Delsarte–Yudin and Cohn–Woo three-point bounds for 56 particles on the sphere S⁴ with the Coulomb repulsion 1/r

N = 56 classical particles lie on the unit sphere in ℝ⁵, and r is the chord between two. The energy E sums 1/r over all 1540 pairs, and E₀ is its minimum.

Bounds are rounded outwards (lower ones down, upper ones up). The percentages that pairs and triples leave or close come from the printed bounds, and shares of the slack are rounded so that they add up.

With t = x·y = 1 − r²/2, a pair has f(t) = 1/(2 − 2t)^(1/2). The zonal polynomials of S⁴ are P₁ = t, P₂ = (5t² − 1)/4, P₃ = (7t³ − 3t)/4, P₄ = (21t⁴ − 14t² + 1)/8, P₅ = (33t⁵ − 30t³ + 5t)/8, P₆ = (429t⁶ − 495t⁴ + 135t² − 5)/64, P₇ = (715t⁷ − 1001t⁵ + 385t³ − 35t)/64, … By the addition theorem, each structure factor S_k = 1 + (1/28) Σ_pairs P_k(t) is a sum of squares. For h = Σ c_k P_k,
E = 1568 c₀ − 28 h(1) + Σ_pairs (f − h) + 28 Σ_(k≥1) c_k S_k,
so E₀ ≥ 1568 c₀ − 28 h(1) if h ≤ f and c₁, c₂, … ≥ 0.

Where should h touch f? The uniform moments are ⟨t^j⟩ = 0, 1/5, 0, 3/35, 0, 1/21, 0, … If S₁ to S_m vanished, a particle's 55 partners would have Σ t^j = 56⟨t^j⟩ − 1 = −1, 51/5, −1, 19/5, −1, 5/3, −1, … up to j = m. Rule m, the Gauss or Radau quadrature for these sums, puts w partners at each root t of a polynomial. As f's derivatives are nonnegative, its Hermite interpolant there is an h ≤ f. Each has c_k ≥ 0, and proves E₀ ≥ 28 Σ w f. The last column is the rule's own 1 + Σ w P_(m+1)(t), which no real configuration can make negative. All entries are calculated from the unrounded t and w.
m | polynomial | t (w) | f(t) | lower bound | S_(m+1)
1 | 55t + 1 | −0.018 (55) | 0.7008 | 1079.1 | −13
2 | (t + 1)(135t − 23) | −1 (8.86), 0.170 (46.14) | 0.5000, 0.7763 | 1126.9 | −13
3 | 125t² + 10t − 23 | −0.471 (26.11), 0.391 (28.89) | 0.5831, 0.9060 | 1159.1 | −4.8
4 | (t + 1)(161t² − 26t − 23) | −1 (2.46), −0.306 (29.87), 0.467 (22.67) | 0.5000, 0.6188, 0.9688 | 1166.91 | −4.3
5 | 126t³ + 35t² − 44t − 5 | −0.697 (10.38), −0.108 (27.22), 0.527 (17.4) | 0.5428, 0.6718, 1.028 | 1170.820 | −0.68
6 | (t + 1)(39t³ + 7t² − 13t − 1) | −1 (0.48), −0.639 (11.76), −0.075 (26.02), 0.534 (16.74) | 0.5000, 0.5524, 0.6819, 1.036 | 1171.120 | 2.4
At m = 7, 9t⁴ + 30t³ + 4t² − 10t − 1 has a root outside (−1, 1). Rule 6 has S₈ = 4.2, S₉ = −1.4, S₁₀ = −0.027, S₁₁ = 1.2, S₁₂ = 1.5. Imposing S_k ≥ 0 up to k = 22 gives 1171.207.

For an explicit h of degree 6, round the nodes to −1, −0.6, −0.6, −0.1, −0.1, 0.5, 0.5 (doubled where h is tangent). Calculated unrounded and shown to 7 decimals, f's divided differences are
order 0: 0.5, 0.559017, 0.559017, 0.6741999, 0.6741999, 1, 1
order 1: 0.1475425, 0.1746928, 0.2303657, 0.3064545, 0.5430002, 1
order 2: 0.0678758, 0.1113459, 0.1521775, 0.3942429, 0.7616663
order 3: 0.0483, 0.0816633, 0.2200595, 0.6123723
order 4: 0.0370703, 0.1258147, 0.356648
order 5: 0.059163, 0.2098485
order 6: 0.100457
h = 0.5 + 0.1475425(t + 1) + 0.0678758(t + 1)(t + 0.6) + 0.0483(t + 1)(t + 0.6)² + 0.0370703(t + 1)(t + 0.6)²(t + 0.1) + 0.059163(t + 1)(t + 0.6)²(t + 0.1)² + 0.100457(t + 1)(t + 0.6)²(t + 0.1)²(t − 0.5)
= 0.7070227 + 0.3517644t + 0.2551215t² + 0.2212371t³ + 0.2604315t⁴ + 0.2500313t⁵ + 0.100457t⁶
= 0.7851534 + 0.5061116 P₁ + 0.3795239 P₂ + 0.2563076 P₃ + 0.1433689 P₄ + 0.0606136 P₅ + 0.0149866 P₆.
Here f − h = (t + 1)(t + 0.6)²(t + 0.1)²(t − 0.5)² f⁽⁷⁾(ξ)/5040 ≥ 0, h(1) = 2.146066 and E₀ ≥ 1171.03.

Could real particles follow rule 6? Call its shells A, B, C, D. The polynomials ℓ_a = Σ ℓ_ak P_k that are 1 on shell a and 0 on the others are −0.02 − 0.1857 P₁ − 0.28 P₂ − 1.1143 P₃, 0.2848 − 0.296 P₁ + 1.8118 P₂ + 2.3926 P₃, 0.3788 − 0.6038 P₁ − 2.782 P₂ − 1.7994 P₃, 0.3563 + 1.0854 P₁ + 1.2502 P₂ + 0.5211 P₃. Sums of their products would be uniform averages, so a pair in shell c, at t, would carry 56 Σ ℓ_ak ℓ_bk P_k(t)/n_k − ℓ_a(1)δ_bc − ℓ_b(1)δ_ac triangles with the other sides a and b, where n_k = 1, 5, 14, 30 counts harmonics. The table uses the unrounded t and ℓ, and takes each triangle on one of its sides.
ab on c | Gram determinant | count
AA on A | −4 | 0.832
AB on A | −2.685 | −2.181
AC on A | −1.156 | 2.499
AD on A | −0.217 | −1.671
BB on A | −1.631 | 6.007
BC on A | −0.509 | −8.084
BD on A | −0.011 | 16.015
CC on A | −0.023 | 28.87
CD on A | −0.211 | 2.737
DD on A | −1.142 | −0.341
BB on B | −0.744 | −0.811
BC on B | 0.117 | 4.148
BD on B | 0.335 | 7.176
CC on B | 0.574 | 13.612
CD on B | 0.352 | 8.592
DD on B | −0.343 | 0.319
CC on C | 0.982 | 10.158
CD on C | 0.709 | 8.181
DD on C | 0.381 | 4.627
DD on D | 0.449 | 8.333
The count is negative for AB on A, AD on A, BC on A, DD on A and BB on B. The count is positive, although a negative determinant forbids the triangle, for AA on A, AC on A, BB on A, BD on A, CC on A, CD on A and DD on B.

For three distinct particles x, y, z let u = x·y, v = x·z, p = y·z − uv and q = (1 − u²)(1 − v²). The zonal polynomials of the azimuths about x become Q₀ = 1, Q₁ = p, Q₂ = (4p² − q)/3, Q₃ = 2p³ − pq, Q₄ = (16p⁴ − 12p²q + q²)/5, Q₅ = (16p⁵ − 16p³q + 3pq²)/3, … Averaged over triples, M_k[i, j] = 54⟨u^i v^j Q_k⟩ + ⟨u^(i+j) (1 − u²)^k⟩ is positive semidefinite, by the same addition theorem, and the Gram determinant requires q ≥ p². A semidefinite program adds this up to total degree D, and interval arithmetic verifies its bound.
D | moments | nearest shells t (w) with w > 0.06, uncertified | lower bound | seconds
12 | 101 | …, −0.67 (6.2), −0.35 (8.2), −0.03 (21.6), 0.54 (16.2), 0.61 (0.1) | 1171.218 | 1.7
14 | 146 | …, −0.3 (8.7), −0.04 (18.8), 0.14 (1.8), 0.54 (15.9), 0.62 (0.3) | 1171.255 | 3.1
16 | 203 | …, −0.4 (6.2), −0.15 (12.3), 0.04 (12.1), 0.43 (0.8), 0.54 (15.4) | 1171.290 | 33

The best of 1000 numerical descents has, numerically, 13 kinds of site, with t from −0.912 to 0.636. Its verified energy gives 1171.290 ≤ E₀ ≤ 1171.739. Random positions average 1232.00, so the correlation energy (the amount that the upper bound saves) is 60.26. Pairs alone leave 0.88% of the correlation energy. Triples close 2.1% of that at D = 12, 9.0% at D = 14 and 15.6% at D = 16, leaving 0.75%.

At D = 16 the gain over pairs (uncertified) falls to 93% without q ≥ p², 41% without M₁, 71% without M₂, 56% without M₃ and 92% without M₄. It stays above 95% without any one of M₀ and M₅. These tests don't cover the other constraints. S₁ to S₁₀ are 0, 0, 0, 0.00015, 0.00016, 0.0073, 3.1, 2.2, 0.28, 0.18 in the relaxed optimum (where 0 means under 10⁻⁴) and 4.9×10⁻⁸, 0.00010, 0.0016, 0.0023, 0.037, 0.26, 3.0, 1.8, 0.32, 0.76 in the trial. On the trial, the certificate's slack comes from penalized triangles (53%), M₂ (13%), M₄ (11%), M₃ (10%), M₅ (6%) and smaller terms (7%). No pair's slack can exceed the gap, so interval bounds on it show that a ground state has every r ≥ 0.29.